Using the spin of an open shell in a 2-RDM bound: 5 electrons in 6 orbitals of Be₃⁺ as a straight chain with spacing 3.15 Å

Be₃⁺, as a straight chain with spacing 3.15 Å. It lies along z. We keep 5 electrons in 6 localized ROHF/def2-SVP orbitals of the doublet, and freeze the other 6. Filled in the mean field: 1 = σ(Be1–Be2), 2 = σ(Be2–Be3). Half filled: 3 = σ*(Be1–Be2–Be3). Empty: 4 = py(Be1), 5 = pz(Be1), 6 = outer σ(Be1–Be2–Be3). Outer orbitals lie beyond the valence shells.

H = Σ h_pq E_pq + ½ Σ (pq|rs)(E_pq E_rs − δ_qr E_ps), where E_pq = a_p†a_q + b_p†b_q, and a and b annihilate up and down electrons. Our bounds are for this finite model, defined by these rounded integrals, with h_pq = h_qp, (pq|rs) = (qp|rs) = (rs|pq) and all others zero. Repulsion integrals under 6 were replaced by their mean field. All energies are in millihartree.
h11 = −1240, h22 = −1240, h33 = −1192, h44 = −996, h55 = −995, h66 = −788, h12 = −31, h13 = 68, h15 = −50, h16 = 41, h23 = 68, h25 = 20, h26 = 41, h35 = −46, h56 = 2
(11|11) = 310, (11|22) = 123, (11|33) = 211, (11|44) = 306, (11|55) = 311, (11|66) = 169, (22|22) = 310, (22|33) = 211, (22|44) = 98, (22|55) = 103, (22|66) = 169, (33|33) = 240, (33|44) = 182, (33|55) = 191, (33|66) = 181, (44|44) = 368, (44|55) = 331, (44|66) = 148, (55|55) = 375, (55|66) = 150, (66|66) = 165
(13|13) = 50, (14|14) = 55, (15|15) = 53, (16|16) = 10, (23|23) = 50, (26|26) = 10, (34|34) = 16, (35|35) = 26, (36|36) = 14, (45|45) = 20
(11|13) = 30, (11|15) = 37, (11|16) = −30, (11|23) = −39, (11|25) = −6, (22|13) = −39, (22|23) = 30, (22|26) = −30, (22|35) = 27, (33|12) = 12, (33|13) = −31, (33|16) = −19, (33|23) = −31, (33|25) = −8, (33|26) = −19, (33|35) = 20, (33|36) = 18, (33|56) = 8, (44|12) = −8, (44|13) = 68, (44|15) = 16, (44|16) = −28, (44|23) = −29, (44|35) = −27, (44|36) = −10, (55|12) = −7, (55|13) = 63, (55|15) = 9, (55|16) = −32, (55|23) = −32, (55|35) = −36, (55|36) = −8, (55|56) = −6, (66|12) = 7, (66|13) = −20, (66|15) = 11, (66|16) = −6, (66|23) = −20, (66|25) = −6, (66|26) = −6, (66|35) = 16, (66|36) = 6
(12|13) = −11, (12|23) = −11, (12|35) = 6, (12|36) = 6, (13|23) = 9, (13|25) = 6, (13|26) = 8, (13|35) = −27, (13|36) = −16, (13|56) = −6, (14|34) = 29, (15|35) = 24, (15|56) = −9, (16|23) = 8, (23|25) = 8, (23|36) = −16, (35|36) = 8

How cheaply can we narrow the window on the energy E of the lowest doublet, and how much comes from its spin alone? The variational 2-RDM (two-electron reduced density matrix) lower bound, or bootstrap, is a semidefinite program. Its unknowns are the one- and two-body moments (expectation values), and it minimizes ⟨H⟩ under conditions that the true state meets. The moments that it finds, the minimizer, need not be those of any state. They can be taken real, and averaged over spin rotations and the changes of orbitals' signs that leave H unchanged. For an open shell, averaging over rotations makes the program smaller but the bound weaker. We start with the sum rules ⟨N⟩ = 5, ⟨E_pq N⟩ = 5⟨E_pq⟩ and ⟨S²⟩ = ¾, and with ⟨O†O⟩ ≥ 0 for every O that removes two electrons (the P condition), adds two (Q) or moves one (G). Our plan from the start is to take the state with Sz = S in place of the average over rotations. In the first step we compare that with some cheap conditions, and then we set a target for the gap. At each later step we try further conditions, going on to larger ones, up to a limit, if none gains much. We shortlist them by their results, and from that list keep the cheapest that meets the target, or else the cheapest that gains at least nine tenths as much as the best.

For orbital 1, say, α1 = a1†a1, β1 = b1†b1, α1′ = 1 − α1, n1 = E11, m1 = 2 − n1, S1 is its spin, and z1, s1 and d1 project on zero, single and double occupation. A configuration lists the number of electrons in each orbital. The upper bound comes from a trial state, here the lowest doublet eigenvector, at −4323.058. Its main configurations, with their weights rounded down, are 221000 91.3%, 121010 2.8%, 021200 1.8%, 021020 1.6%, 120200 0.75%, 220010 0.60%. Numbers are computed in floating point unless they are called proved. Proved bounds are rounded outwards. Unproved energies and gains can be off by 1 in their last digit, as we round them so that they add up. Working uses the printed numbers, an expectation value given without working uses the unrounded moments, and a 0 may be a small number rounded.

Step 1. P, Q and G give −4325.711, which leaves a gap of 2.653. We show a few of the moments, rounded, in units of 10⁻⁴. We mostly pick ones that differ a lot from the trial state's, or that a test below depends on.
moment | meaning | trial state | minimizer
d4 | py(Be1) doubly occupied | 267 | 281
z1 | σ(Be1–Be2) empty | 352 | 501
S1·S3 | spin correlation of σ(Be1–Be2) and σ*(Be1–Be2–Be3) | −183 | −107
S3·S4 | spin correlation of σ*(Be1–Be2–Be3) and py(Be1) | 0 | 74
S4·S5 | spin correlation of py(Be1) and pz(Be1) | 0 | 11
E53 | an electron from σ*(Be1–Be2–Be3) to pz(Be1) | −780 | −884
E51² | a pair from σ(Be1–Be2) to pz(Be1) | −2425 | −2779
Against the trial state, the minimizer changes the terms of H that move no electrons by +2.86. Among the others, it saves most on moving a pair from σ(Be1–Be2) to pz(Be1) (−1.88), then an electron from σ*(Be1–Be2–Be3) to pz(Be1) (−1.04), then a pair from σ(Be1–Be2) to σ*(Be1–Be2–Be3) (−1.02).

In this step we search separately for inequalities that involve the total spin, and reserve up to two numbered tests for them, even if other kinds of test promise more. To find the other numbered tests, we scan thousands of simple inequalities and equations at the minimizer, and pick a few that it breaks, favouring short ones with a large estimated gain.

(1) Let T = S2 + S4, the spin of σ(Be2–Be3) and py(Be1), and R = S − T. They must couple to spin ½, so T·S = ½(S² + T² − R²) is 0 if T² = 0, and otherwise has these ranges: T² = ¾, −¼ to ¾; T² = 2, −½ to 1. So T² − T·S ≥ 0.
⟨T·R⟩ = ⟨S1·S2 + S2·S3 + S2·S5 + S2·S6 + S1·S4 + S3·S4 + S4·S5 + S4·S6⟩ = −10 + (−11) + (−4) + 0 + 8 + 74 + 11 + (−2) = 66
With T·S = T² + T·R, ⟨T² − T·S⟩ = ⟨−T·R⟩ = −66, which is impossible. The trial state gives 15.9. Mixing in 66/81.9 ≈ 81% of the trial state would repair it, so alone it can close at most that much of the gap.

(2) While py(Be1) holds one electron, the other orbitals have spin 0 or 1, to make ½ in all. Then S4·S = ½(S² + S4² − (S − S4)²) is ¾ or −¼. So S4·S ≤ ¾ s4.
⟨S4·S⟩ = ⟨¾ s4 + S1·S4 + S2·S4 + S3·S4 + S4·S5 + S4·S6⟩ = ¾(18) + 8 + (−5) + 74 + 11 + (−2) = 99.5
⟨¾ s4 − S4·S⟩ = ¾(18) − 99.5 = −86, which is impossible. The trial state gives 0.

(3) The spin of σ*(Be1–Be2–Be3) can couple to py(Be1) only while that holds one electron, and S3·S4 is −¾ in a singlet and ¼ in a triplet. So S3·S4 ≤ ¼ s4.
⟨¼ s4 − S3·S4⟩ = ¼(18) − 74 = −69.5, which is impossible. The trial state gives 0.

Erdahl's T1 condition is ⟨O†O + OO†⟩ ≥ 0 for any sum O of products of three annihilators. The three-body terms cancel. T2 is like T1, but for products of a creator followed by two annihilators. Braces limit O to some orbitals. Three sets in braces give the orbitals for each of O's three factors. Doublet or quartet limits O to that spin. We can ask that a few orbitals have a positive reduced density matrix, with only the electron numbers and spins that the other orbitals can complete. Its higher moments are new unknowns, shared with any other condition on those orbitals.
A condition's cost is its number of Lagrange multipliers: one for an equation or inequality, and r(r + 1)/2 for each spin block with r rows, which makes 2034 for P, Q and G. Its least eigenvalue is that of its matrix at the current minimizer, in the moments' units, with a row for each distinct product of operators. Its gain is the rise in the bound when we add it and solve again. A density matrix has a row for each allowed state. Higher moments are chosen to make the least eigenvalue as large as possible, even where kept conditions share them.
Instead of averaging over rotations, we can take the member |ψ⟩ of the multiplet with Sz = S. Its up and down moments are then separate unknowns, the sum rules say that N↑ − 3, N↓ − 2 and S₊ = Σ a_p†b_p annihilate it, and each block has one change in Sz instead of one spin.
To search for good orbitals for a type of condition, we estimate the gains of many choices, solve with up to three of the most promising, and list the best. Other candidates may just take the orbitals of a numbered test. In all we solve with 14 conditions, and list 9.
condition | cost | least eigenvalue | gain
(1) alone | 1 | – | 0.057
(3) alone | 1 | – | 0.115
(2) for every choice of orbitals | 6 | – | 0.137
(1) for every choice of orbitals | 15 | – | 0.063
T2 on {4,6}†{3,5}{2,4,6} | 378 | −109 | 0.288
quartet T2 on {1,3,5,6}†{1,3,5,6}{2,3,5,6} | 820 | −64 | 0.777
density matrix of {1,3,4,5} | 846 | −4.4 | 1.264
T1 on {1,2,3,5,6} | 875 | −47 | 0.801
P, Q and G for Sz = S | 5772 | – | 2.151
Taking Sz = S gains most in this table, but we put a low cap on the others' cost. Adding all of T1 instead would gain 1.358 at a cost of 2695. As planned, we take Sz = S from now on, and the gap falls to 0.502. We set a target of 0.1.

Step 2. The unit is now 10⁻⁵.
moment | meaning | trial state | minimizer
m1m2 | holes in σ(Be1–Be2) times holes in σ(Be2–Be3) | 184 | 671
m2n6 | holes in σ(Be2–Be3) times electrons in outer σ(Be1–Be2–Be3) | 302 | 574
α2 − β2 | spin density of σ(Be2–Be3) | 188 | 308
α3 − β3 | spin density of σ*(Be1–Be2–Be3) | 93909 | 93831
E62 | an electron from σ(Be2–Be3) to outer σ(Be1–Be2–Be3) | 875 | 1053

The negative eigenvalues of the whole T1 matrix, over spin orbitals, add up to −1777 in those units, with most weight on products of the orbitals 236 (10%), 114 (8%), 235 (7%) and 115 (7%). Those of T2 add up to −11988, led by 1†25 (4%), 1†26 (3%), 5†35 (3%) and 6†35 (3%).

(4) In a doublet, the spins of σ(Be1–Be2) and σ(Be2–Be3) are correlated equally along every axis, since 3 S1z S2z − S1·S2 has spin 2, which can't couple ½ to ½.
⟨3 S1z S2z − S1·S2⟩ = ⟨½ α1′α2′ − ½ β1′α2′ − ½ α1′β2′ + a1†b2†b1a2 + ½ β1′β2′⟩ = ½(35) − ½(121) − ½(302) + 40 + ½(213) = −47.5, which is impossible.

(5) This tests the amplitude for moving an electron from σ(Be1–Be2) to σ*(Be1–Be2–Be3) with the T1 operators u = a2a3a6, v = a1a2a6 and w = a1a2a5, writing (u,v) for ⟨u†v + vu†⟩.
(u,u) = ⟨α2α3α6 + α2′α3′α6′⟩ = ⟨α2′ − α2′α3 − α2′α6 + α3α6⟩ = 182 − 177 − 95 + 122 = 32
(v,v) = ⟨α1α2α6 + α1′α2′α6′⟩ = ⟨α6 + α1′α2′ − α1′α6 − α2′α6⟩ = 374 + 35 − 152 − 95 = 162
(w,w) = ⟨α1α2α5 + α1′α2′α5′⟩ = ⟨α5 + α1′α2′ − α1′α5 − α2′α5⟩ = 5212 + 35 − 2413 − 105 = 2729
(u,v) = ⟨a3†a1α2′ − a3†a1α6⟩ = 4 − 90 = −86
(u,w) = ⟨−a3†a6†a5a1⟩ = 141
(v,w) = ⟨a6†a5 − a6†a5α1′ − a6†a5α2′⟩ = 473 − 146 − 19 = 308
For O = 8u + 5v − w, (O,O) = 64(32) + 25(162) + 2729 + 80(−86) − 16(141) − 10(308) = −3389, which is impossible. The trial state gives 1624. So alone it can close at most 3389/5013 ≈ 68% of the gap.

T2′ extends T2 by letting each of its two squares add its own single annihilators, on any of the same orbitals, to O. Spin-resolved P, Q and G count only the part of O|ψ⟩ whose spin equals its Sz = M ≥ 0. With O′ = [S₊, O] and O″ = [S₊, O′], its squared norm is ⟨O†O⟩ − ⟨O′†O′⟩/(2M + 2) + ⟨O″†O″⟩/(2(2M + 2)(2M + 3)). The quadrupole sum rules say that all two-body operators of spin 2 have zero expectation in a doublet. A triangle inequality says that the probabilities of an occupation pattern on three spin orbitals and of its opposite have a nonnegative sum.
We solve with 16 conditions, and list 12.
condition | cost | least eigenvalue | gain
(5) alone | 1 | – | 0.020
(5) with any coefficients | 6 | −38 | 0.022
quadrupole sum rules | 120 | – | 0.063
T2 on {1,6}†{3}{1,2} | 176 | −63 | 0.013
T2′ on {4,5} | 216 | −5.5 | 0.001
density matrix of {1,2,6} | 218 | – | 0.106
T1 on {1,2,3,6} | 620 | −46 | 0.080
spin-resolved Q | 786 | −56 | 0.013
spin-resolved P | 786 | −195 | 0.039
T1 on {2,3}{1,2,3}{3,5,6} | 868 | −60 | 0.101
all triangle inequalities | 880 | −5.3 | 0.001
spin-resolved G | 3294 | −284 | 0.175
We keep spin-resolved G, and the gap falls to 0.327.

Step 3.
moment | meaning | trial state | minimizer
m2 | holes in σ(Be2–Be3) | 459 | 607
m1m2 | holes in σ(Be1–Be2) times holes in σ(Be2–Be3) | 184 | 497
α2 − β2 | spin density of σ(Be2–Be3) | 188 | 253
α3 − β3 | spin density of σ*(Be1–Be2–Be3) | 93909 | 93760
E31 | an electron from σ(Be1–Be2) to σ*(Be1–Be2–Be3) | −1030 | −1077

The negative eigenvalues of T1 add up to −814, led by 236 (14%), 114 (10%), 226 (7%) and 126 (7%). Those of T2 add up to −5822, led by 1†26 (4%), 5†26 (3%), 3†26 (3%) and 6†35 (3%).

(6) In a doublet, the spins of σ(Be2–Be3) and outer σ(Be1–Be2–Be3) are correlated equally along every axis, since S2·S6 − 3 S2z S6z has spin 2, which can't couple ½ to ½.
⟨S2·S6 − 3 S2z S6z⟩ = ⟨½ α2′α6 − ½ β2′α6 − ½ α2′β6 − a2†b6†b2a6 + ½ β2′β6⟩ = ½(88) − ½(246) − ½(53) − (−30) + ½(117) = −17, which is impossible.

We solve with 17 conditions, and list 11.
condition | cost | least eigenvalue | gain
quadrupole sum rules | 120 | – | 0.066
T2′ on {2,4} | 216 | −8.3 | 0.001
density matrix of {1,2,6} | 218 | – | 0.071
T1 on {2}{1,3,6}{2,3,6} | 222 | −21 | 0.012
T1 on {1,2,3,6} | 620 | −29 | 0.045
spin-resolved P | 786 | −17 | 0.011
spin-resolved Q | 786 | −7.5 | 0.005
T2 on {1,2,6}†{3}{2,5,6} | 846 | −30 | 0.015
density matrices of {1,2,6}, {1,3,6}, {2,3,6} and {2,4,6} | 872 | – | 0.094
T2′ on {1,2,6} | 1896 | −36 | 0.030
T2 on {1,2,3,5,6}†{6}{1,2,3} | 2310 | −24 | 0.029
We keep the density matrices of {1,2,6}, {1,3,6}, {2,3,6} and {2,4,6}, and the gap falls to 0.233.

Step 4.
moment | meaning | trial state | minimizer
m2 | holes in σ(Be2–Be3) | 459 | 576
m1m2 | holes in σ(Be1–Be2) times holes in σ(Be2–Be3) | 184 | 400
α1 − β1 | spin density of σ(Be1–Be2) | 2645 | 2697
α3 − β3 | spin density of σ*(Be1–Be2–Be3) | 93909 | 93761
E31 | an electron from σ(Be1–Be2) to σ*(Be1–Be2–Be3) | −1030 | −1126
Against the trial state, the minimizer changes the terms of H that move no electrons by +0.596. Among the others, it saves most on moving an electron from σ(Be1–Be2) to σ*(Be1–Be2–Be3) (−0.158), then an electron from σ(Be1–Be2) to outer σ(Be1–Be2–Be3) (−0.085), then two electrons from σ(Be1–Be2) and σ(Be2–Be3) to σ*(Be1–Be2–Be3) and outer σ(Be1–Be2–Be3) (−0.083).

The negative eigenvalues of T1 add up to −542, led by 236 (15%), 114 (8%), 235 (8%) and 135 (8%). Those of T2 add up to −3842, led by 5†26 (3%), 5†35 (3%), 5†15 (3%) and 6†35 (3%).

(7) In a doublet, the spins of σ*(Be1–Be2–Be3) and outer σ(Be1–Be2–Be3) are correlated equally along every axis, since 3 S3z S6z − S3·S6 has spin 2, which can't couple ½ to ½.
⟨3 S3z S6z − S3·S6⟩ = ⟨½ α3α6 − ½ β3α6 − ½ α3β6 + a3†b6†b3a6 + ½ β3β6⟩ = ½(116) − ½(273) − ½(94) + 111 + ½(4) = −12.5, which is impossible.

We solve with 10 conditions, and list 8.
condition | cost | least eigenvalue | gain
quadrupole sum rules | 120 | – | 0.049
density matrix of {2,3,4} | 218 | – | 0.001
density matrix of {1,2,6} | 218 | – | 0.000
spin-resolved P | 786 | −22 | 0.012
spin-resolved Q | 786 | −7.7 | 0.006
all triangle inequalities | 880 | −0.23 | 0.000
T2′ on {2,4,5} | 1896 | −5.5 | 0.000
T1 on {1,2,3}{1,2,6}{2,3,5,6} | 2090 | −37 | 0.075
The last addition has cut the gain of the density matrix of {1,2,6} from 0.071 to 0.000. We keep T1 on {1,2,3}{1,2,6}{2,3,5,6}, and the gap falls to 0.158.

Step 5.
moment | meaning | trial state | minimizer
m1m2 | holes in σ(Be1–Be2) times holes in σ(Be2–Be3) | 184 | 352
m2n4 | holes in σ(Be2–Be3) times electrons in py(Be1) | 63 | 182
α2 − β2 | spin density of σ(Be2–Be3) | 188 | 228
α3 − β3 | spin density of σ*(Be1–Be2–Be3) | 93909 | 93837
E31 | an electron from σ(Be1–Be2) to σ*(Be1–Be2–Be3) | −1030 | −1031

The negative eigenvalues of T1 add up to −208, led by 114 (23%), 115 (13%), 135 (8%) and 236 (7%). Those of T2 add up to −2370, led by 4†15 (4%), 4†35 (3%), 5†35 (3%) and 5†15 (3%).

(8) In a doublet, the spins of σ(Be1–Be2) and σ*(Be1–Be2–Be3) are correlated equally along every axis, since S1·S3 − 3 S1z S3z has spin 2, which can't couple ½ to ½.
⟨S1·S3 − 3 S1z S3z⟩ = ⟨½ α1′α3 − ½ β1′α3 − ½ α1′β3 − a1†b3†b1a3 + ½ β1′β3⟩ = ½(4287) − ½(3963) − ½(72) − 1234 + ½(2176) = −20, which is impossible.

We solve with 15 conditions, and list 10.
condition | cost | least eigenvalue | gain
quadrupole sum rules | 120 | – | 0.038
density matrix of {1,3,4} | 218 | – | 0.006
T2 on {4}†{1,4,5}{2,3,4} | 722 | −11 | 0.004
spin-resolved P | 786 | −11 | 0.006
spin-resolved Q | 786 | −2.7 | 0.001
T2′ on {2,3,4} | 1896 | −9.7 | 0.001
T1 on {1,2,3,5,6} | 2660 | −14 | 0.015
T2 on {3,4,5}†{4,5}{1,2,3,4,5} | 5292 | −17 | 0.006
all of T1 | 8610 | −36 | 0.056
T2 on {1,3,5}†{1,2,3,5,6}{1,2,3,5,6} | 12060 | −65 | 0.028
We keep all of T1, and the gap falls to 0.102.

Step 6.
moment | meaning | trial state | minimizer
m2 | holes in σ(Be2–Be3) | 459 | 515
m1m2 | holes in σ(Be1–Be2) times holes in σ(Be2–Be3) | 184 | 272
α2 − β2 | spin density of σ(Be2–Be3) | 188 | 215
α3 − β3 | spin density of σ*(Be1–Be2–Be3) | 93909 | 93863
E31 | an electron from σ(Be1–Be2) to σ*(Be1–Be2–Be3) | −1030 | −1024

The whole T1 matrix has hardly any negative part. The negative eigenvalues of T2 add up to −1033, led by 1†13 (6%), 1†12 (4%), 1†15 (4%) and 4†15 (4%).

(9) In a doublet, the spins of pz(Be1) and outer σ(Be1–Be2–Be3) are correlated equally along every axis, since S5·S6 − 3 S5z S6z has spin 2, which can't couple ½ to ½.
⟨S5·S6 − 3 S5z S6z⟩ = ⟨−½ α5α6 + ½ β5α6 + ½ α5β6 − a5†b6†b5a6 − ½ β5β6⟩ = −½(22) + ½(11) + ½(10) − 3 − ½(4) = −5.5, which is impossible.

We solve with 10 conditions, and list 7.
condition | cost | least eigenvalue | gain
quadrupole sum rules | 120 | – | 0.024
density matrix of {2,4,5} | 218 | – | 0.000
spin-resolved P | 786 | −4.7 | 0.002
spin-resolved Q | 786 | −1.7 | 0.001
all triangle inequalities | 880 | 0.43 | 0.000
T1 on {1,2,3,4,5} | 2660 | 1.2 | 0.000
T2 on {1,2,3,5,6}†{3}{1,3,5,6} | 2790 | −3.7 | 0.001
We keep the quadrupole sum rules, and the gap falls to 0.078.

That meets the target. All three spin-resolved conditions and the quadrupole sum rules, in place of our additions, would leave 0.246. Leaving out each addition in turn would lose 0.022, 0.011, 0.000, 0.042 and 0.024. For comparison, P, Q and G for Sz = S would leave 0.135 with all of T1 at a cost of 8610, or 0.005 with all of T2′ at a cost of 109632.

For the conditions that we kept, the Lagrange multipliers write H as a constant plus terms with nonnegative expectation values (a sum-of-squares certificate, too long to print). Rounding them and the trial state, checking in exact arithmetic and rounding the result outwards proves −4323.136 ≤ E ≤ −4323.057.
Evaluating the certificate in the trial state shows where the remaining gap is, rounded so as to add up: 0.007 in P, 0.004 in Q, 0.004 in G, 0.027 in spin-resolved G, 0.006 in the density matrices of {1,2,6}, {1,3,6}, {2,3,6} and {2,4,6} and 0.030 in all of T1. The other conditions have under 0.001 each.